Band minimum with Raman-type spin–orbit coupling, in a rectangular lattice with plane group p2mg

A spin-½ particle in the infinite plane has H = p² + 0.5 p₁σy + 0.05 σz + V, where p₁ and p₂ are the components of −i∇ along ∇x and across it (on the side of ∇y), and

V = 0.5 C₁ − 0.5 C₂ − 0.2 C₃
C₁ = cos y
C₂ = sin x sin y
C₃ = cos 2y

The coordinates are the phases bᵢ·r of the cell's reciprocal basis, so ∇² = ∂x² + 0.75∂y², with energies in units of ħ²b₁²/2m. Reciprocal vectors G = (h, j) have integer entries, and |G|² = h² + 0.75j². Bound its least energy E₁ over all Bloch vectors.

Bounds are rounded outwards (lower ones down, upper ones up), and squared distances are rounded up. Percentages come from the printed numbers.

Term by term V ≥ −(0.5×1 + 0.5×1 + 0.2×1) = −1.2, and subdividing the cell proves V ≥ v = −0.795. First bound E₀, the least energy of p² + V, whose eigenfunction is positive and so fully symmetric.

function | t = p² | mean square
f₁ = 1 | 0 | 1
f₂ = cos y | 0.75 | 1/2
f₃ = sin x sin y | 1.75 | 1/4
f₄ = cos 2y | 3 | 1/2
f₅ = sin x sin 2y | 4 | 1/4
f₆ = cos 3y | 6.75 | 1/2

C₁f₁ = f₂
C₂f₁ = f₃
C₃f₁ = f₄
Vf₁ = 0.5 f₂ − 0.5 f₃ − 0.2 f₄
C₁f₂ = (1/2) f₁ + (1/2) f₄
C₂f₂ = (1/2) f₅
C₃f₂ = (1/2) f₂ + (1/2) f₆
Vf₂ = 0.25 f₁ − 0.1 f₂ + 0.25 f₄ − 0.25 f₅ − 0.1 f₆

Orthogonal to f₁ and f₂, p² + V ≥ t + v ≥ 1.75 − 0.795 = 0.955. So E = −0.224 is a lower bound if the Schur complement of p² + V − E on f₁ and f₂ is nonnegative. Each other function lowers that by at most the product of its couplings over t + v − E, which leaves [[a, b], [b, c]], with
a = 0.224 − 0.0625/1.179 − 0.02/2.429 ≥ 0.1627
c = 0.437 − 0.03125/2.429 − 0.015625/3.429 − 0.005/6.179 ≥ 0.4187
|b| = |0.25 + 0.025/2.429| ≤ 0.2603
As a > 0 and ac ≥ b², E₀ ≥ −0.224. From above, f₁ + u f₂ has energy (0.5 u + 0.325 u²)/(1 + 0.5 u²), and u = −0.62 gives E₀ ≤ −0.155. More functions give −0.19765 ≤ E₀ ≤ −0.19764.

Without V the least energy is min [p² − √(0.25 p² + 0.0025)] = −0.0725, so E₁ ≥ −0.8675. Multiplying the minimizing spinor plane wave by that eigenfunction gives E₁ ≤ E₀ − 0.0725 ≤ −0.2701. Completing squares, H = (p₁ + 0.25σy)² + p₂² − 0.0625 + 0.05σz + V. A gauge field, even a matrix one, can't bring the kinetic energy below that of the spinor's modulus, so this diamagnetic inequality gives E₁ ≥ E₀ − 0.0625 − 0.05 ≥ −0.3102. Or give a share s of p² to the spin terms and the rest to V, and add the two parts' least energies. These rows include the best of s = 0.1, 0.2, …, 0.9:

s | spin part ≥ | lattice part ≥ | E₁ ≥
0.2 | −0.3145 | −0.2344 | −0.5489
0.4 | −0.1603 | −0.2838 | −0.4441
0.6 | −0.1102 | −0.3528 | −0.4630

V's symmetries, with the spin turned to match and time reversed for each reflection, leave 1/4 of the zone, a quadrilateral with corners Γ = (0, 0), Y = (0, 1/2), X = (1/2, 0) and S = (1/2, 1/2). Keep 82 spinor waves, and use H ≥ p² − 0.5 |p| − 0.845 on the rest, with |p| ≥ |G| − max |k|, in a Schur complement at energy 0.5, to get a lower matrix. Cut the domain into cells, and let μ be the lower matrix's least eigenvalue at k, which is at most the lowest band there. For any point c, μ − |k − c|² is concave in k, so its least value at the corners bounds the whole cell. With rounded entries, eight triangles give E₁ ≥ −0.2782:

corners | μ there | c | squared distance to c | least difference
Γ, (0, 1/4), (1/8, 1/8) | −0.2493, −0.2317, −0.2579 | (0.08, 0.08) | 0.0112, 0.0281, 0.0036 | −0.2615
Γ, (1/4, 0), (1/8, 1/8) | −0.2493, −0.2701, −0.2579 | (0.17, 0) | 0.0289, 0.0064, 0.0138 | −0.2782
(0, 1/4), Y, (1/4, 1/4) | −0.2317, −0.2112, −0.2524 | (0.17, 0.32) | 0.0326, 0.0532, 0.0101 | −0.2644
(1/8, 1/8), (0, 1/4), (1/4, 1/4) | −0.2579, −0.2317, −0.2524 | (0.17, 0.19) | 0.0052, 0.0316, 0.0091 | −0.2633
(1/8, 1/8), (1/4, 0), (1/4, 1/4) | −0.2579, −0.2701, −0.2524 | (0.25, 0.08) | 0.0172, 0.0048, 0.0217 | −0.2751
(1/4, 0), X, (1/4, 1/4) | −0.2701, −0.2045, −0.2524 | (0.25, 0.08) | 0.0048, 0.0673, 0.0217 | −0.2749
(1/4, 1/4), Y, S | −0.2524, −0.2112, −0.1666 | (0.21, 0.37) | 0.0124, 0.0568, 0.0968 | −0.2680
(1/4, 1/4), X, S | −0.2524, −0.2045, −0.1666 | (0.34, 0.2) | 0.0100, 0.0556, 0.0931 | −0.2624

Ritz's value at about (0.227, 0), found by the bisection below, gives E₁ ≤ −0.270411. The slack is the distance to the best upper bound, as a share of E₀ − E₁ ≈ 0.0728. Now bisect the worst cell repeatedly, each half keeping its parent's bound if that is better. Here the corner values and distances aren't rounded.

method | E₁ ≥ | slack | time
diamagnetic | −0.3102 | 55% | –
sharing, s = 0.4 | −0.4441 | 239% | –
two triangles | −0.3212 | 70% | 16 ms
eight triangles | −0.2770 | 9.1% | 92 ms
30 triangles | −0.270432 | 0.029% | 0.3 s

So −0.270432 ≤ E₁ ≤ −0.270411. At Γ the band is at least −0.2493, so the minimum isn't there. The spin terms gain between 1.00 and 1.01 times what they do without V. At other couplings:

spin–orbit terms times | E₀ − E₁ | without V | a near-best k
0.5 | [0.0503, 0.0504] | 0.0500 | (0, 0)
1 | [0.0727, 0.0728] | 0.0725 | (0.23, 0)
1.5 | [0.1451, 0.1453] | 0.1451 | (0.37, 0)